Metropolis dynamics of an Ising chain with second-neighbour coupling

Each site of an infinite chain has a spin + or −. A configuration's weight has a factor 3/2 for each pair of equal neighbours, 1/3 for each equal pair at distance 2 and 4 for each + spin. Each site flips at the rate min(1, new weight/old weight). Bound the generator's gap Δ in equilibrium.

All bounds are rounded outwards (lower ones down, upper ones up), and the certificate's g − Σa is rounded down. The percentage width comes from the printed bounds, as does the percentage after “at least”, which is rounded down.

Minus the generator is H = Σhᵢ, where hᵢ flips site i (the dot), and is a projector times the sum g of its two rates:
context | + → − | − → + | g
++·++ | 1 | 1 | 2
++·+− −+·++ | 1/9 | 1 | 10/9
++·−+ +−·++ | 1 | 4/9 | 13/9
++·−− +−·+− −+·−+ −−·++ | 1/4 | 1 | 5/4
+−·−+ | 1 | 16/81 | 97/81
+−·−− −−·−+ | 9/16 | 1 | 25/16
−+·+− | 1/81 | 1 | 82/81
−+·−− −−·+− | 1/36 | 1 | 37/36
−−·−− | 1/16 | 1 | 17/16

Path coupling gives Δ ≥ κ if a one-site difference between two copies always heals faster, by κ, than it spreads. It spreads to a neighbour at the difference of that neighbour's two flip rates. The worst contexts, one for each net rate:
context | healing rate | spreading rates at offsets −2,−1,1,2 | net
++++·−−++ | 5/4 | 8/9, 5/36, 20/81, 5/9 | −47/81
+++−·++−+ | 13/9 | 3/4, 5/9, 5/324, 3/4 | −203/324
++++·+−−+ | 10/9 | 8/9, 0, 5/16, 5/9 | −31/48
+−−+·+−−+ | 82/81 | 5/9, 5/16, 5/16, 5/9 | −469/648
++++·−+++ | 13/9 | 8/9, 5/36, 5/9, 3/4 | −8/9
So it fails.

On 2 free sites (in parentheses) between fixed ones, the slowest blocks of H are
+−(++,+−,−+,−−)+− (and 1 more with this spectrum): [[328,−4,−324,0], [−324,648,0,−324], [−144,0,153,−9], [0,−64,−324,388]]/324, eigenvalues 0, 1.02, 1.45, 2.22
+−(++,+−,−+,−−)−− (and 1 more with this spectrum): [[40,−4,−36,0], [−144,225,0,−81], [−144,0,153,−9], [0,−144,−144,288]]/144, characteristic polynomial x(4608x³ − 22592x² + 33602x − 15645), eigenvalues 0, 1.01, 1.29, 2.60
−+(++,+−,−+,−−)−− (and 1 more with this spectrum): [[340,−324,−16,0], [−1296,1332,0,−36], [−1296,0,2025,−729], [0,−1296,−1296,2592]]/1296, eigenvalues 0, 1.01, 1.27, 2.58
−−(++,+−,−+,−−)−−: [[8,−4,−4,0], [−144,153,0,−9], [−144,0,153,−9], [0,−144,−144,288]]/144, characteristic polynomial x(16x − 17)(288x² − 898x + 609), eigenvalues 0, 0.997, 17/16, 2.12

On 3 free sites, the slowest blocks of H are
++(+++,++−,+−+,+−−,−++,−+−,−−+,−−−)++: [[972,−324,−324,0,−324,0,0,0], [−324,684,0,−324,0,−36,0,0], [−324,0,972,−324,0,0,−324,0], [0,−144,−144,369,0,0,0,−81], [−324,0,0,0,684,−36,−324,0], [0,−324,0,0,−324,972,0,−324], [0,0,−144,0,−144,0,369,−81], [0,0,0,−324,0,−64,−324,712]]/324, eigenvalues 0, 0.800, 1.38, 2.17, 2.45, …
+−(+++,++−,+−+,+−−,−++,−+−,−−+,−−−)−+: [[2608,−1296,−16,0,−1296,0,0,0], [−576,936,0,−36,0,−324,0,0], [−1296,0,3888,−1296,0,0,−1296,0], [0,−1296,−256,2281,0,0,0,−729], [−576,0,0,0,936,−324,−36,0], [0,−1296,0,0,−1296,2673,0,−81], [0,0,−256,0,−1296,0,2281,−729], [0,0,0,−1296,0,−1296,−1296,3888]]/1296, eigenvalues 0, 0.696, 1.02, 1.79, 2.02, …

A short certificate, checked exactly, is M = 0.5{h₁,h₂} + 0.5{h₂,h₃} + {h₁,h₃} + ΣᵢΣ_P aᵢ(P) g(P) Pᵢ ≥ 0, where h = Σg(P) P, with one projector P for each context:
context | g | a₁, a₂, a₃ | g − Σa
++·++ | 2 | 0.85, 0.1, 0.84 | 0.21
++·+− | 10/9 | 0.7, 0.07, 0.13 | 0.211
++·−+ | 13/9 | 0.63, 0.01, 0.59 | 0.214
++·−− | 5/4 | 0.8, 0, 0.24 | 0.21
+−·++ | 13/9 | 0.6, 0.01, 0.62 | 0.214
+−·+− | 5/4 | 0.85, 0, 0.19 | 0.21
+−·−+ | 97/81 | 0.6, −0.1, 0.48 | 0.217
+−·−− | 25/16 | 0.9, 0.1, 0.35 | 0.2125
−+·++ | 10/9 | 0.15, 0.07, 0.68 | 0.211
−+·+− | 82/81 | 0.4, 0, 0.4 | 0.212
−+·−+ | 5/4 | 0.2, 0, 0.84 | 0.21
−+·−−, −−·+− | 37/36 | 0.4, 0.05, 0.36 | 0.217
−−·++ | 5/4 | 0.22, 0, 0.82 | 0.21
−−·−+ | 25/16 | 0.4, 0.1, 0.85 | 0.2125
−−·−− | 17/16 | 0.4, −0.1, 0.55 | 0.2125
The anticommutators have total weight 1 at each distance up to 2, as in H², and farther terms commute and have products ≥ 0. So the translates of M add up to at most H² − 0.21H, and Δ ≥ 0.21.

The transfer matrix on ++, +−, −+, −− is [[12,6,0,0], [0,0,8,9], [36,2,0,0], [0,0,24,3]]/6. From 18x⁴ − 45x³ + 10x² − 160x − 512 = 0 its top eigenvalue is 3.622, with left vector (1, 0.3009, 0.2704, 0.1446) and right (1, 1.622, 1.806, 2.313). Unrounded, these give P(+++) = 0.239, P(++−) = 0.194, P(+−+) = 0.0865, P(+−−) = 0.125, P(−++) = 0.194, P(−+−) = 0.0175, P(−−+) = 0.125, P(−−−) = 0.0200, which add up to 1 before rounding.

Upper bounds. A test function Σₓe^(ikx)uₓ gives Δ ≤ f/S, its Dirichlet form over its variance, per site. Below, [w] is 1 where the string w occurs and 0 elsewhere. For u = spin at k = π/2, f sums probability × rate × |change|² over one direction of each move that contributes: +(−→+)+ 0.0865 × 1 × 4; ++(−→+)−+ 0.0986 × 4/9 × 4; ++(−→+)−− 0.0158 × 1 × 4; −+(−→+)− 0.0103 × 1 × 4; +−(−→+)++ 0.0986 × 4/9 × 4; +−(−→+)+− 0.00889 × 1 × 4; +−(−→+)−+ 0.0148 × 16/81 × 4; +−(−→+)−− 0.00238 × 1 × 4; −−(−→+) 0.0200 × 1 × 4. S is the Fourier sum of the covariances at all distances, and both come from unrounded values. The best few distinct bounds from each length of string, with k the best multiple of π/2 or π/3 for each u:
u | mean | covariance at distance 0, 1, … | k | S | f | Δ ≤
spin | 0.288 | 0.917, 0.0719, −0.357 | π/2 | 2.05 | 0.938 | 0.458
[++] | 0.433 | 0.245, 0.0517, −0.0553 | π/2 | 0.4217 | 0.3130 | 0.743
[+−] | 0.211 | 0.167, −0.0446, −0.0375 | π/2 | 0.3063 | 0.2345 | 0.766
[++−] | 0.194 | 0.156, −0.0376, −0.0376 | π/2 | 0.2959 | 0.2396 | 0.810
[+−−] | 0.125 | 0.109, −0.0156, −0.0156 | π/2 | 0.1724 | 0.1527 | 0.886
[++−−] | 0.114 | 0.101, −0.0131, −0.0131, −0.0131 | π/2 | 0.157 | 0.140 | 0.892
Optimizing u on 3, 4, 5, 7, 9 sites (4, 8, 16, 64, 256 parameters, 0.5 s) gives Δ ≤ 0.436, 0.434, 0.422, 0.422, 0.422 at k = 23π/48.

Lower bounds. Let εₘ be the least nonzero level of m consecutive terms with the worst fixed boundary. Terms more than 2 apart commute, so their products are ≥ 0, and ‖h‖ ≤ 2. Squaring the block and adding its translates, as Knabe did, then gives Δ ≥ (mεₘ − 2² × 2)/(m − 2), which no length below makes positive. More flexibly, a semidefinite program makes Σᵢⱼhᵢhⱼ/(m − |i − j|) − γΣhᵢ/m + Y⊗1 − 1⊗Y ≥ 0 on the block, where Y acts on the excited states of m − 1 terms, within each class of strings that they connect. Over all translates Y cancels and only distant products are missing, so H² ≥ γH and Δ ≥ γ.
m | largest matrix | εₘ ≥ | that boundary | unknowns in Y | γ | seconds
3 | 8 | 0.6961 | +−…−+ | 96 | 0.232 | 0.08
4 | 16 | 0.6918 | ++…++ | 448 | 0.247 | 0.1
5 | 32 | 0.6349 | ++…−+ | 1920 | 0.391 | 2
6 | 64 | 0.5820 | ++…++ | 7936 | 0.401 | 81
7 | 128 | 0.5674 | +−…−+ | – | not run | 0.2
8 | 256 | 0.5326 | ++…++ | – | not run | 0.8

What mattered at m = 5. Each version of that inequality is limited by a worst block state (uncertified), whose products at distance 0, 1, … add up to about the best γ, in units of its energy. With Y = 0 it has 22, 1, 54, 1, 22% of its energy on successive terms, whereas Y forces equal shares.
version | % of its energy in the leading contexts | products by distance | γ
Y = 0 | ++·++: 28, ++·−+: 19, +−·++: 19, ++·−−: 10, the rest: 24 | 1.532, −0.042, −1.395, 0.003, 0.035 | 0.132
no products beyond distance 2 | ++·++: 20, ++·−+: 18, +−·++: 18, ++·−−: 9, the rest: 35 | 1.458, −0.058, −1.148 | 0.251
full | ++·++: 21, ++·−+: 20, +−·++: 20, ++·−−: 8, the rest: 31 | 1.480, −0.068, −1.048, 0.004, 0.024 | 0.391

So 0.401 ≤ Δ ≤ 0.422, a width of 5.0% of the upper bound. The level ε₈ exceeds Δ by at least 26%.